Which of P, Q, G, T1 and T2 are needed: 10 electrons in 7 orbitals of the molecule C=[Si](N)O

The molecule CH₅NOSi (SMILES C=[Si](N)O). Bond lengths in Å: Si–O 1.63; O–H9 0.95. We keep 10 electrons in 7 atom-centred combinations of RHF/6-31G* orbitals, and freeze the other 30. They are 1 = sp(O→H9), 2 = s(H9), 3 = sp(Si→O), 4 = sp(O→Si), 5 = sp(O), 6 = p(O), 7 = p(N).

H = Σ h_pq E_pq + ½ Σ (pq|rs)(E_pq E_rs − δ_qr E_ps), where E_pq = a_p†a_q + b_p†b_q, and a and b annihilate up and down electrons. Our bounds are for this finite model, defined by these rounded integrals, with h_pq = h_qp, (pq|rs) = (qp|rs) = (rs|pq) and all others zero. Repulsion integrals under 8 were replaced by their mean field. All energies are in millihartree.
h11 = −6084, h22 = −3648, h33 = −3100, h44 = −5892, h55 = −5552, h66 = −5388, h77 = −2714, h12 = −388, h13 = −155, h14 = −167, h15 = −158, h17 = −3, h23 = −125, h24 = −251, h25 = −173, h27 = −3, h34 = −654, h35 = −194, h36 = 5, h37 = 22, h45 = −194, h46 = −3, h47 = −12, h67 = 4
(11|11) = 1061, (11|22) = 558, (11|33) = 340, (11|44) = 748, (11|55) = 729, (11|66) = 746, (11|77) = 191, (22|22) = 798, (22|33) = 258, (22|44) = 393, (22|55) = 404, (22|66) = 420, (22|77) = 149, (33|33) = 421, (33|44) = 415, (33|55) = 322, (33|66) = 352, (33|77) = 259, (44|44) = 940, (44|55) = 664, (44|66) = 706, (44|77) = 228, (55|55) = 840, (55|66) = 668, (55|77) = 203, (66|66) = 719, (66|77) = 203, (77|77) = 621
(12|12) = 20, (14|14) = 59, (15|15) = 64, (16|16) = 72, (24|24) = 9, (25|25) = 12, (34|34) = 26, (35|35) = 16, (36|36) = 18, (45|45) = 48, (46|46) = 77, (56|56) = 66
(11|13) = 29, (11|14) = 40, (11|15) = 53, (11|24) = 20, (11|34) = 27, (11|35) = 26, (11|45) = −36, (11|67) = −10, (22|12) = 40, (22|13) = 17, (22|14) = 21, (22|15) = 25, (22|23) = −17, (22|24) = −20, (22|25) = −41, (22|34) = 19, (22|45) = −26, (33|15) = −21, (33|24) = 14, (33|34) = 35, (33|35) = −27, (44|12) = −28, (44|13) = 8, (44|14) = 15, (44|15) = −45, (44|24) = 48, (44|25) = 24, (44|34) = 58, (44|45) = 25, (55|12) = −26, (55|13) = 18, (55|14) = −43, (55|15) = 39, (55|24) = 33, (55|25) = 30, (55|34) = 26, (55|35) = 47, (55|45) = 32, (66|12) = −14, (66|13) = 16, (66|14) = 15, (66|15) = 19, (66|24) = 27, (66|25) = 14, (66|34) = 39, (66|35) = 21, (66|45) = 17, (66|67) = −8, (77|13) = −9, (77|14) = −8, (77|15) = −11, (77|24) = 9, (77|45) = 10
(12|14) = 8, (12|45) = −9, (13|15) = 9, (14|15) = −17, (14|24) = −8, (14|25) = −10, (14|35) = −12, (14|45) = −32, (15|24) = −8, (15|34) = −10, (15|35) = 11, (15|45) = −22, (16|36) = 11, (16|46) = 36, (16|56) = 32, (24|45) = 11, (25|45) = 12, (36|46) = 18, (36|56) = 12, (46|56) = 35

We want the energy E of the lowest singlet to within 0.1. In which order should the standard conditions be added, and which make others redundant? The variational 2-RDM (two-electron reduced density matrix) lower bound, or bootstrap, is a semidefinite program. Its unknowns are the one- and two-body moments (expectation values), and it minimizes ⟨H⟩ under conditions that the true state meets. The moments that it finds, the minimizer, need not be those of any state. They can be taken real, and averaged over spin rotations. They obey the sum rules ⟨N⟩ = 10, ⟨E_pq N⟩ = 10⟨E_pq⟩ and ⟨S²⟩ = 0, with ⟨b_p†a_q S₊⟩ = 0 since S₊ = Σ a_p†b_p annihilates a singlet. The usual conditions are ⟨O†O⟩ ≥ 0 for every O that removes two electrons (the P condition), adds two (Q) or moves one (G), and each splits into a singlet and a triplet block by the spin of O. We start with Q alone. We leave aside doublet T2, which is by far the largest block. At each step we try several further conditions, and keep the cheapest that meets the target, or else the cheapest that gains at least half as much as the best.

For orbital 1, say, α1 = a1†a1, β1 = b1†b1, α1′ = 1 − α1, n1 = E11, m1 = 2 − n1, q1 = n1 − 1, S1 is its spin, and z1 and s1 project on zero and single occupation. A configuration lists the number of electrons in each orbital. The upper bound comes from a trial state, here the lowest singlet eigenvector, at −28853.025. Its main configurations, with their weights rounded down, are 1102222 31.3%, 2002222 23.1%, 1111222 17.8%, 2011222 16.3%, 0202222 4.7%, 0211222 2.1%. Numbers are computed in floating point unless they are called proved. Proved bounds are rounded outwards. Unproved energies and gains can be off by 1 in their last digit, as we round them so that they add up. Working uses the printed numbers, an expectation value given without working uses the unrounded moments, and a 0 may be a small number rounded.

Step 1. Q alone gives −29306.707, which leaves a gap of 453.682. We show a few of the moments, rounded, in units of 10⁻³. We mostly pick ones that differ a lot from the trial state's, or that a test below depends on.
moment | meaning | trial state | minimizer
s2 | s(H9) singly occupied | 511 | 1435
s3 | sp(Si→O) singly occupied | 369 | 1624
S2·S3 | spin correlation of s(H9) and sp(Si→O) | 4 | −847
E25 | an electron from sp(O) to s(H9) | 17 | 129
E21n2 | an electron from sp(O→H9) to s(H9), times electrons in s(H9) | 267 | 880
E21q3 | an electron from sp(O→H9) to s(H9), times excess electrons in sp(Si→O) | −522 | −1351
E43q2 | an electron from sp(Si→O) to sp(O→Si), times excess electrons in s(H9) | −300 | −995
Against the trial state, the minimizer changes the terms of H that move no electrons by −585.47. Among the others, it saves most on moving an electron from sp(O) to s(H9) (−31.03), then an electron from sp(O) to sp(Si→O) (−24.89).

To find the numbered tests, we scan thousands of simple inequalities at the minimizer, and pick a few that it breaks, favouring short ones with a large estimated gain.

(1) This tests the amplitude for moving an electron from sp(Si→O) to sp(O→Si) with the G operators u = b2†a3, v = b1†a3 and w = b2†a4.
⟨u†u⟩ = ⟨β2′α3⟩ = ⟨¼ − ¼ q2 + ¼ q3 − ¼ q2q3 + ⅓ S2·S3⟩ = 250 − ¼(−436) + ¼(−627) − ¼(1319) + ⅓(−847) ≈ −410, which is already impossible
⟨v†v⟩ = ⟨β1′α3⟩ = ⟨¼ − ¼ q1 + ¼ q3 − ¼ q1q3 + ⅓ S1·S3⟩ = 250 − ¼(446) + ¼(−627) − ¼(290) + ⅓(−366) ≈ −213, which is already impossible
⟨w†w⟩ = ⟨β2′α4⟩ = ⟨¼ − ¼ q2 + ¼ q4 − ¼ q2q4 + ⅓ S2·S4⟩ = 250 − ¼(−436) + ¼(636) − ¼(109) + ⅓(−226) ≈ 415
⟨u†v⟩ = ⟨−b2†b1α3⟩ = ⟨−⅓ E21 − ⅓ E21q3 − ⅙ E31E23⟩ = −⅓(879) − ⅓(−1351) − ⅙(−878) ≈ 304
⟨u†w⟩ = ⟨a4†a3 − a4†a3β2⟩ = ⟨⅙ E43 − ⅓ E43q2 − ⅙ E23E42⟩ = ⅙(758) − ⅓(−995) − ⅙(−757) ≈ 584
⟨v†w⟩ = ⟨−a4†b1†b2a3⟩ = ⟨−⅓ E12E43 − ⅙ E42E13⟩ = −⅓(765) − ⅙(2) ≈ −255
For O = 3u − 2v − 2w, ⟨O†O⟩ = 9(−410) + 4(−213) + 4(415) − 12(304) − 12(584) + 8(−255) = −15578, which is impossible. The trial state gives 166.

(2) This tests the amplitude for moving an electron from sp(O→H9) to s(H9) with the P operators u = a2b2, v = a1b2 and w = b1a2.
⟨u†u⟩ = ⟨α2β2⟩ = ⟨½ + ½ q2 − ½ s2⟩ = 500 + ½(−436) − ½(1435) = −435.5, which is already impossible
⟨v†v⟩ = ⟨α1β2⟩ = ⟨¼ + ¼ q1 + ¼ q2 + ¼ q1q2 − ⅓ S1·S2⟩ = 250 + ¼(446) + ¼(−436) + ¼(−985) − ⅓(−1) ≈ 6.6
⟨w†w⟩ = ⟨β1α2⟩ = ⟨¼ + ¼ q1 + ¼ q2 + ¼ q1q2 − ⅓ S1·S2⟩ = 250 + ¼(446) + ¼(−436) + ¼(−985) − ⅓(−1) ≈ 6.6
⟨u†v⟩ = ⟨a2†a1β2⟩ = ⟨½ E21n2⟩ = ½(880) = 440
⟨u†w⟩ = ⟨−b2†b1α2⟩ = ⟨−½ E21n2⟩ = −½(880) = −440
⟨v†w⟩ = ⟨−a1†b2†b1a2⟩ = ⟨⅔ S1·S2⟩ = ⅔(−1) ≈ −0.7
For O = 2u − v + w, ⟨O†O⟩ = 4(−435.5) + 6.6 + 6.6 − 4(440) + 4(−440) − 2(−0.7) ≈ −5247, which is impossible. The trial state gives 238.

Erdahl's T1 condition is ⟨O†O + OO†⟩ ≥ 0 for any sum O of products of three annihilators. The three-body terms cancel. T2 is like T1, but for products of a creator followed by two annihilators. Doublet or quartet limits O to that spin.
A condition's cost is its number of Lagrange multipliers: one for an equation or inequality, and r(r + 1)/2 for each spin block with r rows, which makes 3724 for P, Q and G. Its least eigenvalue is that of its matrix at the current minimizer, in the moments' units, with a row for each distinct product of operators. Its gain is the rise in the bound when we add it and solve again.
condition | cost | least eigenvalue | gain
singlet P | 406 | −991 | 423.635
triplet P | 231 | 0 | 0.000
singlet G | 1225 | −1990 | 450.798
triplet G | 1225 | −995 | 424.891
doublet T1 | 6328 | −995 | 448.812
quartet T1 | 630 | 0 | 0.000
quartet T2 | 10878 | −995 | 450.381
We keep singlet P, and the gap falls to 30.047.

Step 2.
moment | meaning | trial state | minimizer
q1q2 | excess electrons in sp(O→H9) times excess electrons in s(H9) | −486 | −452
q1q3 | excess electrons in sp(O→H9) times excess electrons in sp(Si→O) | −168 | −24
q2q3 | excess electrons in s(H9) times excess electrons in sp(Si→O) | 166 | 20
S1·S2 | spin correlation of sp(O→H9) and s(H9) | −382 | −407
E45 | an electron from sp(O) to sp(O→Si) | 14 | 35

(3) This tests the amplitude for moving an electron from sp(O→H9) to sp(O→Si) with the T2 operators u = b2†a1a2 and v = b2†a2a4, writing (u,v) for ⟨u†v + vu†⟩.
(u,u) = ⟨α1α2β2′ + α1′α2′β2⟩ = ⟨½ s2 + ⅔ S1·S2⟩ = ½(540) + ⅔(−407) ≈ −1.3, which is already impossible
(v,v) = ⟨α2β2′α4 + α2′β2α4′⟩ = ⟨½ s2 + ⅔ S2·S4⟩ = ½(540) + ⅔(5) ≈ 273
(u,v) = ⟨−a4†a1α2 + a4†a1β2⟩ = ⟨⅙ E41 + ⅙ E41q2 + ⅓ E21E42⟩ = ⅙(−15) + ⅙(20) + ⅓(−49) = −15.5
For O = 15u + v, (O,O) = 225(−1.3) + 273 + 30(−15.5) = −484.5, which is impossible. The trial state gives 71.

(4) This tests the amplitude for moving an electron from sp(O→H9) to s(H9) with the G operators u = b1†a2, v = b1†a1 and w = b1†a3.
⟨u†u⟩ = ⟨β1′α2⟩ = ⟨¼ − ¼ q1 + ¼ q2 − ¼ q1q2 + ⅓ S1·S2⟩ = 250 − ¼(338) + ¼(−337) − ¼(−452) + ⅓(−407) ≈ 59
⟨v†v⟩ = ⟨α1β1′⟩ = ⟨½ s1⟩ = ½(541) = 270.5
⟨w†w⟩ = ⟨β1′α3⟩ = ⟨¼ − ¼ q1 + ¼ q3 − ¼ q1q3 + ⅓ S1·S3⟩ = 250 − ¼(338) + ¼(−511) − ¼(−24) + ⅓(4) ≈ 45
⟨u†v⟩ = ⟨a2†a1 − a2†a1β1⟩ = ⟨½ E21m1⟩ = ½(256) = 128
⟨u†w⟩ = ⟨a3†a2 − a3†a2β1⟩ = ⟨⅙ E32 − ⅓ E32q1 − ⅙ E12E31⟩ = ⅙(27) − ⅓(−27) − ⅙(38) ≈ 7.2
⟨v†w⟩ = ⟨a3†a1 − a3†a1β1⟩ = ⟨½ E31m1⟩ = ½(16) = 8
For O = 17u − 8v − w, ⟨O†O⟩ = 289(59) + 64(270.5) + 45 − 272(128) − 34(7.2) + 16(8) ≈ −525, which is impossible. The trial state gives 455.

condition | cost | least eigenvalue | gain
triplet P | 231 | 0 | 0.000
singlet G | 1225 | −94 | 28.561
triplet G | 1225 | −6.0 | 1.355
doublet T1 | 6328 | −37 | 25.177
quartet T1 | 630 | 0 | 0.000
quartet T2 | 10878 | −38 | 26.993
The last addition has cut the gain of triplet G from 424.891 to 1.355. We keep singlet G, and the gap falls to 1.486.

Step 3. The unit is now 10⁻⁴.
moment | meaning | trial state | minimizer
z6 | p(O) empty | 3 | 5
S1·S4 | spin correlation of sp(O→H9) and sp(O→Si) | 44 | 114
S2·S3 | spin correlation of s(H9) and sp(Si→O) | 40 | 108
E45 | an electron from sp(O) to sp(O→Si) | 140 | 153
E36E62 | electrons from p(O) to sp(Si→O) and from s(H9) to p(O) | 2 | 4

(5) This tests the amplitude for moving an electron from s(H9) to sp(Si→O) with the T2 operators u = b6†a2a6 and v = b6†a3a6.
(u,u) = ⟨α2α6β6′ + α2′α6′β6⟩ = ⟨½ m6 − z6 + ⅔ S2·S6⟩ = ½(9) − 5 + ⅔(0) = −0.5, which is already impossible
(v,v) = ⟨α3α6β6′ + α3′α6′β6⟩ = ⟨½ m6 − z6 + ⅔ S3·S6⟩ = ½(9) − 5 + ⅔(0) = −0.5, which is already impossible
(u,v) = ⟨−a3†a2α6′ + a3†a2β6′⟩ = ⟨⅙ E32m6 − ⅓ E36E62⟩ = ⅙(2) − ⅓(4) = −1
For O = u + v, (O,O) = −0.5 + (−0.5) + 2(−1) = −3, which is impossible. The trial state gives 0.8.

(6) This tests the amplitude for moving an electron from p(O) to p(N) with the G operators u = b6†a6 and v = b7†a6.
⟨u†u⟩ = ⟨α6β6′⟩ = ⟨½ m6 − z6⟩ = ½(9) − 5 = −0.5, which is already impossible
⟨v†v⟩ = ⟨α6β7′⟩ = ⟨½ m7 − ¼ m6m7 + ⅓ S6·S7⟩ = ½(33) − ¼(0) + ⅓(0) = 16.5
⟨u†v⟩ = ⟨−b7†b6 + b7†b6α6′⟩ = ⟨−½ E76 + ½ E76m6⟩ = −½(−7) + ½(0) = 3.5
For O = 5u − v, ⟨O†O⟩ = 25(−0.5) + 16.5 − 10(3.5) = −31, which is impossible. The trial state gives 0.4.

condition | cost | least eigenvalue | gain
triplet P | 231 | 3.6 | 0.000
triplet G | 1225 | −23 | 0.906
doublet T1 | 6328 | −21 | 1.122
quartet T1 | 630 | 0.63 | 0.000
quartet T2 | 10878 | −24 | 1.406
We keep quartet T2, and the gap falls to 0.080.

That meets the target. Have later blocks made earlier ones redundant? We try without each, as long as one of P, Q and G stays whole to keep the moments bounded.
without | cost saved | gap
singlet P | 406 | 0.188
singlet G | 1225 | 3.054
quartet T2 | 10878 | 1.486
The target needs each of these.

T2′ extends T2 by letting each of its two squares add its own single annihilators, on any of the same orbitals, to O.
We are left with singlet Q, triplet Q, singlet P, singlet G and quartet T2, which cost 13146 and leave 0.080. For comparison, P, Q and G leave 0.580, and all nine blocks leave 0.069. Adding all of T2′ to those, at a cost of 74781, would leave 0.002.

For the conditions that we kept, the Lagrange multipliers write H as a constant plus terms with nonnegative expectation values (a sum-of-squares certificate, too long to print). Rounding them and the trial state, checking in exact arithmetic and rounding the result outwards proves −28853.105 ≤ E ≤ −28853.024.
Evaluating the certificate in the trial state shows where the remaining gap is, rounded so as to add up: 0.006 in singlet Q, 0.001 in triplet Q, 0.006 in singlet P, 0.051 in singlet G and 0.016 in quartet T2.